Building the Kantorovich potential of four electrons on 8 sites of a square lattice

A finite lattice model has four electrons, at most one per site. The sites are A (1,0), B (0,1), C (1,1), D (2,2), E (0,3), F (1,3), G (2,3), H (2,4):

    A
  B C
      D
  E F G
      H

The screened pair energy 120 exp(−r/5)/r is rounded to w = 98, 64, 40, 34, 24, 22, 20, 16, 13 at squared distances r² = 1, 2, 4, 5, 8, 9, 10, 13, 17. The mean occupations are ρ = A 0.5, B 0.75, C 0.65, D 0.35, E 0.55, F 0.5, G 0.25, H 0.45. A plan is a mixture of configurations (lists of occupied sites) with these means, and V is the least mean repulsion of any plan. No quantum state with these occupations has less.

The pair energies are
   B  C  D  E  F  G  H
A 64 98 34 20 22 20 13
B    98 34 40 34 24 16
C       64 34 40 34 20
D          34 64 98 40
E             98 40 34
F                98 64
G                   98

Given any potential u on the sites, call a configuration's repulsion minus its sum of u its net energy. If c is the lowest of the 70 net energies, averaging gives V ≥ c + Σ u_i ρ_i. Start from u = 0. The lowest configuration is ADEH, so V ≥ c = 34 + 20 + 13 + 34 + 40 + 34 = 175.

If every lowest configuration has at most k electrons in a set S, but ρ(S) > k, raising u on S by δ gains δ(ρ(S) − k), until a fuller configuration ties. Each step scans many sets for an S with a large gain. It lists the configurations that are lowest, then one that ties with them soonest and its present net energy. A site written twice counts double, and is raised by 2δ.
1. S = CFG has ρ = 1.4 but gets none from ADEH. ABEG has 1 there, at 208, so δ = 33. Now u = (0, 0, 33, 0, 0, 33, 33, 0), c = 175, V ≥ 221.2.
2. S = BCDEF has ρ = 2.8 but gets 2 from ABEG, ADEH. CDEH has 3 there, at 226 − 33 = 193, so δ = 18. Now u = (0, 18, 51, 18, 18, 51, 33, 0), c = 139, V ≥ 235.6.
3. S = ABCDEF has ρ = 3.3 but gets 3 from ABEG, ADEH, CDEH. ABDF has 4 there, at 252 − 18 − 18 − 51 = 165, so δ = 26. Now u = (26, 44, 77, 44, 44, 77, 33, 0), c = 61, V ≥ 243.4.
4. S = BCEF has ρ = 2.45 but gets at most 2 from ABDF, ABEG, ADEH, CDEH. BCEG has 3 there, at 270 − 44 − 77 − 44 − 33 = 72, so δ = 11. Now u = (26, 55, 88, 44, 55, 88, 33, 0), c = 39, V ≥ 248.35.
5. S = ACEF has ρ = 2.2 but gets 2 from ABDF, ABEG, BCEG, CDEH. ACEG has 3 there, at 246 − 26 − 88 − 55 − 33 = 44, so δ = 5. Now u = (31, 55, 93, 44, 60, 93, 33, 0), c = 29, V ≥ 249.35.
6. S = ABCEFH has ρ = 3.4 but gets 3 from ABDF, ABEG, ACEG, BCEG, CDEH. BCFH has 4 there, at 272 − 55 − 93 − 93 = 31, so δ = 2. Now u = (33, 57, 95, 44, 62, 95, 33, 2), c = 23, V ≥ 250.15.
7. S = EF has ρ = 1.05 but gets 1 from ABDF, ABEG, ACEG, BCEG, BCFH, CDEH. ACEF has 2 there, at 312 − 33 − 95 − 62 − 95 = 27, so δ = 4. Now u = (33, 57, 95, 44, 66, 99, 33, 2), c = 19, V ≥ 250.35.
8. S = AABBCCDEH has ρ = 5.15 but gets 5 from ABDF, ABEG, ACEF, ACEG, BCEG, BCFH, CDEH. BCEH has 6 there, at 242 − 57 − 95 − 66 − 2 = 22, so δ = 3. Now u = (39, 63, 101, 47, 69, 99, 33, 5), c = 4, V ≥ 250.8.

The lowest configurations can now be mixed into ρ, and such a plan attains the bound:
probability | configuration | repulsion | sum of u
0.25 | ABDF | 64 + 34 + 22 + 34 + 34 + 64 = 252 | 248
0.2 | BCFH | 98 + 34 + 16 + 40 + 20 + 64 = 272 | 268
0.15 | BCEH | 98 + 40 + 16 + 34 + 20 + 34 = 242 | 238
0.1 | ABEG | 64 + 20 + 20 + 40 + 24 + 40 = 208 | 204
0.1 | ACEG | 98 + 20 + 20 + 34 + 34 + 40 = 246 | 242
0.1 | CDEH | 64 + 34 + 20 + 34 + 40 + 34 = 226 | 222
0.05 | ACEF | 98 + 20 + 22 + 34 + 40 + 98 = 312 | 308
0.05 | BCEG | 98 + 40 + 24 + 34 + 34 + 40 = 270 | 266
Hence V = 0.25·252 + 0.2·272 + 0.15·242 + 0.1·208 + 0.1·246 + 0.1·226 + 0.05·312 + 0.05·270 = 250.8, which is 85.53 below the mean field, Σ_{i<j} w_ij ρ_i ρ_j ≈ 336.33. Relative to that 85.53, the gap was 89% initially, 18% after step 2, 2.9% after step 4, 0.76% after step 6 and 0.53% after step 7.

An error in the potential leaves the bound valid, at this price:
change | a lowest configuration | change in c | change in Σ u_i ρ_i | loss
u_B + 5 | ABDF | −5 | 3.75 | 1.25
u_B − 5 | ACEF | 0 | −3.75 | 3.75
u_E + 5 | ABEG | −5 | 2.75 | 2.25
u_E − 5 | ABDF | 0 | −2.75 | 2.75
u_F + 5 | ABDF | −5 | 2.5 | 2.5
u_F − 5 | ABEG | 0 | −2.5 | 2.5
u_D + 5 | ABDF | −5 | 1.75 | 3.25
u_D − 5 | ABEG | 0 | −1.75 | 1.75